Certifying the spin gap of a nine-site piece of the triangular lattice in the extended Hubbard model

The sites, with one orbital each, lie on a triangular grid:

 1   2
   3   4   5
 6   7   8
   9

The 15 nearest-neighbour bonds are 1–2–3–4–5, 6–7–8, 1–3, 2–4, 3–6, 3–7, 4–7, 4–8, 5–8, 6–9 and 7–9. The Hamiltonian is H = −t Σ hᵢⱼ + U Σ nᵢ↑nᵢ↓ + V Σ (nᵢ − 1)(nⱼ − 1), where hᵢⱼ = Σσ (c†ᵢσ cⱼσ + h.c.) hops along a bond. Here t = 1, U = 3 and V = 1 on the bonds, so energies are in units of t.

For five electrons in this finite lattice model, E(S) is the lowest energy with total spin S. Which spin lies lowest, and by how much?

Bounds are rounded outwards (lower ones down, upper ones up). Gaps and percentages come from the rounded numbers.

The one-electron levels are −3.745, −1.618 (twice), 0.396, 0.618 (twice), 1.349 and 2 (twice), so five free electrons leave an open shell, with three in the two orbitals at −1.618.

S | multiplets | free electrons | E(S) ≤ (numerical eigenvector)
1/2 | 1,890 | −12.34 | −9.557
3/2 | 1,008 | −10.33 | −7.766
5/2 | 126 | −5.97 | −3.862

The trial states suggest Δ = E(3/2) − E(1/2) ≈ 1.791, but a positive lower bound on Δ needs a lower bound on E(3/2) above −9.557. We minimize ⟨H⟩ over moments for which ⟨A†B⟩ is a positive semidefinite matrix, and verify the dual solution in interval arithmetic. The sector enters as ⟨A†Z⟩ = 0 for Z = Σnᵢ − 5 and the total Sᶻ − S and S⁺, which annihilate a multiplet's top state. Operators that lead to an impossible sector are set to annihilate the state. Moments are averaged over the three permutations of the sites that preserve H. Rung 0 draws A and B from 1, cᵢσ, nᵢ, nᵢ↑nᵢ↓, cᵢ↑cᵢ↓ and the spins Sᵢ, and each later rung adds a family, all together with adjoints, spin-rotated images and i ↔ j.

rung | added | moments | seconds | E(1/2) ≥ | E(3/2) ≥ | Δ ≥ | Δ ≤
0 | – | 165 and 165 | 0.1 | −11.806 | −9.693 | −0.136 | 4.040
1 | nᵢ↓cᵢ↑ on the 9 sites | 237 and 237 | 0.2 | −11.325 | −9.402 | 0.155 | 3.559
2 | c†c and cc on all 36 pairs (the D, Q and G conditions) | 1833 and 1833 | 26 | −9.641 | −7.792 | 1.765 | 1.875
3 | Sᶻᵢcⱼ↑ + S⁻ᵢcⱼ↓ on the 15 bonds | 2211 and 2211 | 36 | −9.641 | −7.792 | 1.765 | 1.875
4 | nᵢcⱼ↑ on the 15 bonds | 2933 and 2933 | 50 | −9.629 | −7.789 | 1.768 | 1.863
5 | c†ⱼ↓cᵢ↑cᵢ↓ on the 15 bonds | 3973 and 3973 | 81 | −9.625 | −7.788 | 1.769 | 1.859

Rung 1 is the first to prove Δ > 0, and the last bracket is 5.0% as wide as the expected gap. For the other spins, a certified diagonalization gives E(5/2) ≥ −3.863. So the ground state is a doublet, and these bounds put every other spin at least 1.769 higher. Here the sectors are small enough for verified Cholesky factorizations of H − E. With the numerical eigenvectors they give −9.5574 ≤ E(1/2) ≤ −9.5573 and −7.7670 ≤ E(3/2) ≤ −7.7669, so 1.7903 ≤ Δ ≤ 1.7905. The differences of each rung's two lower bounds, 1.923, 1.849, 1.849, 1.840 and 1.837 from rung 1 on, are only estimates. At rung 2, a rotation-invariant mixture with only ⟨S²⟩ ≥ 15/4 has 714 moments and gives E(3/2) ≥ −7.918, a loss of 0.126. Keeping Sᶻ = 3/2 but dropping the condition on S⁺ gives −7.792, with no loss at these digits.

Some uncertified moments at rung 5, beside the symmetry-averaged trial states', are:

moment | S = 1/2, optimum | S = 1/2, trial | S = 3/2, optimum | S = 3/2, trial
⟨Sᶻ₁⟩ | 0.066 | 0.066 | 0.226 | 0.227
⟨Sᶻ₂⟩ | 0.066 | 0.066 | 0.158 | 0.156
⟨Sᶻ₃⟩ | 0.034 | 0.034 | 0.117 | 0.116
⟨h₁₂⟩ | 0.867 | 0.871 | 0.829 | 0.847
⟨h₁₃⟩ | 0.886 | 0.893 | 0.425 | 0.416
⟨h₂₃⟩ | 1.001 | 1.013 | 0.725 | 0.727
⟨h₂₄⟩ | 0.614 | 0.610 | 0.463 | 0.448
⟨h₃₄⟩ | 0.597 | 0.599 | 0.878 | 0.896
electrons per orbital at −3.745 | 1.962 | 1.971 | 1.942 | 1.947
electrons per orbital at −1.618 | 1.450 | 1.454 | 1.000 | 1.001
electrons per orbital at 0.396 | 0.029 | 0.026 | 0.902 | 0.932
electrons per orbital at 0.618 | 0.027 | 0.022 | 0.032 | 0.014
electrons per orbital at 1.349 | 0.015 | 0.013 | 0.057 | 0.061

For other values of V the first rungs give these lower bounds on Δ.

V | E(1/2) ≤ | E(3/2) ≤ | difference | rung 1 | rung 2 | rung 3
0 | −10.826 | −9.366 | 1.460 | 1.192 | 1.458 | 1.458
0.375 | −10.260 | −8.679 | 1.581 | 0.811 | 1.573 | 1.573
0.75 | −9.803 | −8.100 | 1.703 | 0.425 | 1.686 | 1.686
1.5 | −9.215 | −7.226 | 1.989 | −0.430 | 1.892 | 1.892
3 | −9.601 | −7.159 | 2.442 | −1.980 | 2.179 | 2.179